Seven quantum particles joined as a network of 10 bonds: bounds from springs

Seven distinguishable particles of mass 1, except that numbers 1 and 7 have mass 10, move in the three-dimensional continuum at zero total momentum. They are bonded along 14, 15, 23, 24, 25, 36, 46, 47, 56, 57, and H = Σpᵢ²/2mᵢ + Σ_bonds v(r), with ħ = 1. Bound the ground-state energy E for v = ln r and v = r⁴.

Bounds are rounded outwards (lower ones down, upper ones up), and the constants in their formulas in the safe direction. Percentages come from the printed numbers.

If the kinetic energy is at least Σap², with each p conjugate to its bond, then E is at least the sum of the lowest levels e(a) of ap² + v. The naive split divides each particle's 1/2m equally among its bonds. Any springs kr²/2 on the bonds give a split that wastes nothing: if their ground state has ⟨r²⟩ = (3/2)D on a bond, then a = kD²/2 and p = Σₗ⟨rₗ·r⟩pₗ/⟨r²⟩ (optimized Hall–Post). In the tables D, a and e are rounded down in turn, and sums count each bond of a row. For k = 1 the normal modes' z = ω² solve (5z − 1)(z − 3)(z − 4)(5z³ − 46z² + 107z − 50) = 0, and are 0.200, 0.623, 2.76, 3, 4, 5.82, so Σω = ΣD ≈ 9.042.
bonds | naive a | D | a
14, 15, 47, 57 | 1/40 + 1/8 = 3/20 | 0.69560 | 0.24192
23, 36 | 1/6 + 1/4 = 5/12 | 1.12806 | 0.63625
24, 25, 46, 56 | 1/6 + 1/8 = 7/24 | 1.00078 | 0.50078

For v = ln r, scaling gives e(a) ≥ 1.04433 + (ln a)/2. The best springs obey k ∝ 1/D, solved by iteration (0.06 s) and rounded.
bond | naive e | e at k = 1 | tuned k | D | a | e
14 (×4) | 0.0957 | 0.3347 | 1 | 0.7359 | 0.2707 | 0.3909
23 (×2) | 0.6065 | 0.8182 | 0.45 | 1.6377 | 0.6034 | 0.7917
24 (×4) | 0.4282 | 0.6985 | 0.58 | 1.2715 | 0.4688 | 0.6655
Summing over bonds gives E ≥ 3.3086 (naive), 5.7692 (k = 1) and 5.8090 (tuned k). Parabolas α + 0.819 kr²/2 that touch v lie above it, so envelope theory gives Σα + (3/2)Σω ≤ −2.1136 + 11.0519 × √0.819, and E ≤ 7.8883. A Gaussian with variances sD has ⟨H⟩ ≤ 2.7630/s + 5 ln s + 4.0089, so E ≤ 6.0433 at s = 0.553. Write it as exp(−ρ²/4s). Any function of this hyperradius ρ sees at most −0.61400∇² + 10 ln ρ − 10.160 in 18 dimensions, the operator that reproduces those terms, so E ≤ 5.9973.
Thus 5.8090 ≤ E ≤ 5.9973. Relative to ⟨T⟩ = 5, the three splits fall short by 54%, 4.6% and 3.8%, and the envelope misses by 38%. Tuning the springs closes 17% of the gap left at k = 1.

For v = r⁴, scaling gives e(a) ≥ 3.79967 a^(2/3). The best springs obey k ∝ D, solved by iteration (0.06 s) and rounded.
bond | naive e | e at k = 1 | tuned k | D | a | e
14 (×4) | 1.072 | 1.4752 | 0.71 | 0.79915 | 0.22671 | 1.4127
23 (×2) | 2.119 | 2.8108 | 1 | 1.13657 | 0.64589 | 2.8391
24 (×4) | 1.671 | 2.3961 | 0.93 | 1.05482 | 0.51738 | 2.4487
Summing over bonds gives E ≥ 15.210 (naive), 21.1068 (k = 1) and 21.1238 (tuned k). Parabolas α + 3.59 kr²/2 that touch v lie below it, so envelope theory gives Σα + (3/2)Σω ≥ −6.022 + 12.700 × √3.59, and E ≥ 18.041. A Gaussian with variances sD has ⟨H⟩ ≤ 3.1751/s + 143.84 s², so E ≤ 21.392 at s = 0.223. Functions of its hyperradius see at most −0.70558∇² + 0.39956 ρ⁴ in 18 dimensions, so E ≤ 21.321.
Thus 21.1238 ≤ E ≤ 21.321. Relative to the best upper bound, the three splits fall short by 29%, 1.0% and 0.92%, and the envelope misses by 15%. Tuning the springs closes 8% of the gap left at k = 1.